Cluster expansion of a lattice gas on the hexagonal lattice of chains: how to share the energy among clusters

The infinite hexagonal lattice of chains consists of the integer points (x, y, z), with metric R² = 3x² + 3xy + 3y² + 2z². Each site has an occupation n = 0 or 1, and H = Σ V nᵢnⱼ + Σ W nᵢnⱼnₖ − Σ μ nᵢ, counting each pair once, with couplings labelled by symmetry class. W₁ acts on every image of the equilateral triangle (0,0,0), (1,0,0), (0,1,0) (2 per site). W₂ acts on every image of the right triangle (0,0,0), (1,0,0), (0,0,1) (12 per site).

class | R² | example | pairs per site
1 | 2 | (0,0,0) to (0,0,1) | 1
2 | 3 | (0,0,0) to (1,0,0) | 3
3 | 5 | (0,0,0) to (1,0,1) | 6

Bound the ground-state energy per site, E₀, for (V₁, V₂, V₃, W₁, W₂, μ) = (3, −1, 1, 1, 1, 33), (−4, 2, 3, 1, 1, 32) and (4, 1, −1, −1, 1, 22).

Lower bounds given as decimals are rounded down. Gaps come from the printed bounds.

With spatial averages θ = ⟨n⟩, P = ⟨nᵢnⱼ⟩ and T = ⟨nᵢnⱼnₖ⟩, the energy per site is E = V₁P₁ + 3V₂P₂ + 6V₃P₃ + 2W₁T₁ + 12W₂T₂ − μθ. If a cluster's energy ε averages to E over its symmetry images, then E₀ ≥ min ε. Equal shares divide each coefficient by the number of such terms in the cluster. Optimized shares, from a linear program, move weight between terms that are congruent under the lattice's symmetries. Consistent marginals also allow differences of congruent products that are not in H, which average to zero too. Every bound is checked exactly on all states. The clusters need not be nested, and a site's letter also stands for its value.

sites | cluster | terms in θ, P₁, P₂, P₃, T₁, T₂ | states up to symmetry
6 | a (0,0,0), b (1,0,0), c (0,1,0), d (0,0,1), e (1,0,1), f (0,1,1) | 6, 3, 6, 6, 2, 12 | 13
9 | a (0,0,−1), b (0,−1,0), c (1,−1,0), d (−1,0,0), e (0,0,0), f (1,0,0), g (−1,1,0), k (0,1,0), l (0,0,1) | 9, 2, 12, 12, 6, 12 | 78
10 | a (0,0,0), b (1,0,0), c (2,0,0), d (0,1,0), e (1,1,0), f (0,0,1), g (1,0,1), k (2,0,1), l (0,1,1), m (1,1,1) | 10, 5, 14, 14, 6, 28 | 288
14 | a (1,0,0), b (2,0,0), c (0,1,0), d (1,1,0), e (2,1,0), f (0,2,0), g (1,2,0), k (1,0,1), l (2,0,1), m (0,1,1), o (1,1,1), p (2,1,1), r (0,2,1), s (1,2,1) | 14, 7, 24, 24, 12, 48 | 904

The 6-site cluster can be checked by hand. The table below lists its states up to symmetry, with their sums of the terms in θ, P₁, P₂, P₃, T₁, T₂, and their energies.
For (3, −1, 1, 1, 1, 33), equal shares for (θ, P₁, P₂, P₃, T₁, T₂) are (−11/2, 1, −1/2, 1, 1, 1), which gives ε₁ ≥ −35/2.
For (−4, 2, 3, 1, 1, 32), equal shares are (−16/3, −4/3, 1, 3, 1, 1), which gives ε₂ ≥ −37/3.
For (4, 1, −1, −1, 1, 22), equal shares are (−11/3, 4/3, 1/2, −1, −1, 1), which gives ε₃ ≥ −40/3.

abcdef | sums of its terms | 2ε₁ | 3ε₂ | 6ε₃
000000 | 0, 0, 0, 0, 0, 0 | 0 | 0 | 0
000001 | 1, 0, 0, 0, 0, 0 | −11 | −16 | −22
000011 | 2, 0, 1, 0, 0, 0 | −23 | −29 | −41
000111 | 3, 0, 3, 0, 1, 0 | −34 | −36 | −63
001001 | 2, 1, 0, 0, 0, 0 | −20 | −36 | −36
001010 | 2, 0, 0, 1, 0, 0 | −20 | −23 | −50
001011 | 3, 1, 1, 1, 0, 1 | −28 | −37 | −55
001110 | 3, 0, 1, 2, 0, 0 | −30 | −27 | −75
001111 | 4, 1, 3, 2, 1, 2 | −35 | −32 | −77
011011 | 4, 2, 2, 2, 0, 4 | −30 | −36 | −54
011101 | 4, 1, 2, 3, 0, 2 | −34 | −29 | −80
011111 | 5, 2, 4, 4, 1, 6 | −33 | −19 | −76
111111 | 6, 3, 6, 6, 2, 12 | −26 | 6 | −66

For (3, −1, 1, 1, 1, 33), take vacancies only where 2x − 2y + 3z ≡ 0, 2 mod 6 (6-site cell, space group P6/mmm). Its moments (θ, P₁, P₂, P₃, T₁, T₂) are (2/3, 1/3, 1/2, 1/3, 1/2, 1/6), so E₀ ≤ −35/2. The table gives a lowest state of each cluster under equal shares, and its lower bounds. Gaps, in brackets, are relative to the ordering energy (a uniformly random configuration’s energy minus this one’s), −53/4 + 35/2 = 17/4. Consistent marginals gain nothing over optimized shares on these clusters. An entry “same” repeats the bound to its left.

sites | lowest state | equal | optimized
6 | 001111 | −35/2 | same
9 | 011111110 | −80/3 (216%) | −92/5 (21%)
10 | 1010011111 | −664/35 (35%) | −35/2
14 | 01100011111111 | −128/7 (18%) | −35/2

So E₀ = −35/2. On 9 sites equal shares pick 011111110, which, averaged over the cluster's symmetries, gives ⟨b⟩ = 1 but ⟨a⟩ = 0, although these are congruent.

For (−4, 2, 3, 1, 1, 32), take particles only where 2x − 2y + 3z ≡ 0, 1, 4 mod 6 (6-site cell, space group P-6m2). Its moments are (1/2, 1/3, 1/6, 1/6, 0, 1/12), so E₀ ≤ −37/3. Gaps, in brackets, are relative to the ordering energy, −37/4 + 37/3 = 37/12. Consistent marginals gain nothing over optimized shares on these clusters.

sites | lowest state | equal | optimized
6 | 001011 | −37/3 | same
9 | 011101110 | −55/3 (195%) | −66/5 (28%)
10 | 1010110101 | −576/35 (134%) | −37/3
14 | 01100010110001 | −108/7 (100.4%) | −37/3

So E₀ = −37/3. On 9 sites equal shares pick 011101110, which gives ⟨be⟩ = 0 but ⟨bc⟩ = 1.

For (4, 1, −1, −1, 1, 22), take vacancies only where x − y − z ≡ 0 mod 3 (3-site cell, space group R-3m). Its moments are (2/3, 1/3, 1/3, 1/2, 0, 1/6), so E₀ ≤ −40/3. Gaps, in brackets, are relative to the ordering energy, −19/2 + 40/3 = 23/6. Consistent marginals gain nothing over optimized shares on these clusters.

sites | lowest state | equal | optimized
6 | 011101 | −40/3 | same
9 | 111101111 | −433/18 (280%) | −27/2 (4.3%)
10 | 1010111110 | −13.920 (15%) | −40/3
14 | 01110011110111 | −109/8 (7.6%) | −40/3

So E₀ = −40/3. On 9 sites equal shares pick 111101111, which gives ⟨e⟩ = 0 but ⟨a⟩ = 1.

The linear programs for the two largest clusters took 0.2 s on 10 sites and 0.4 s on 14 sites.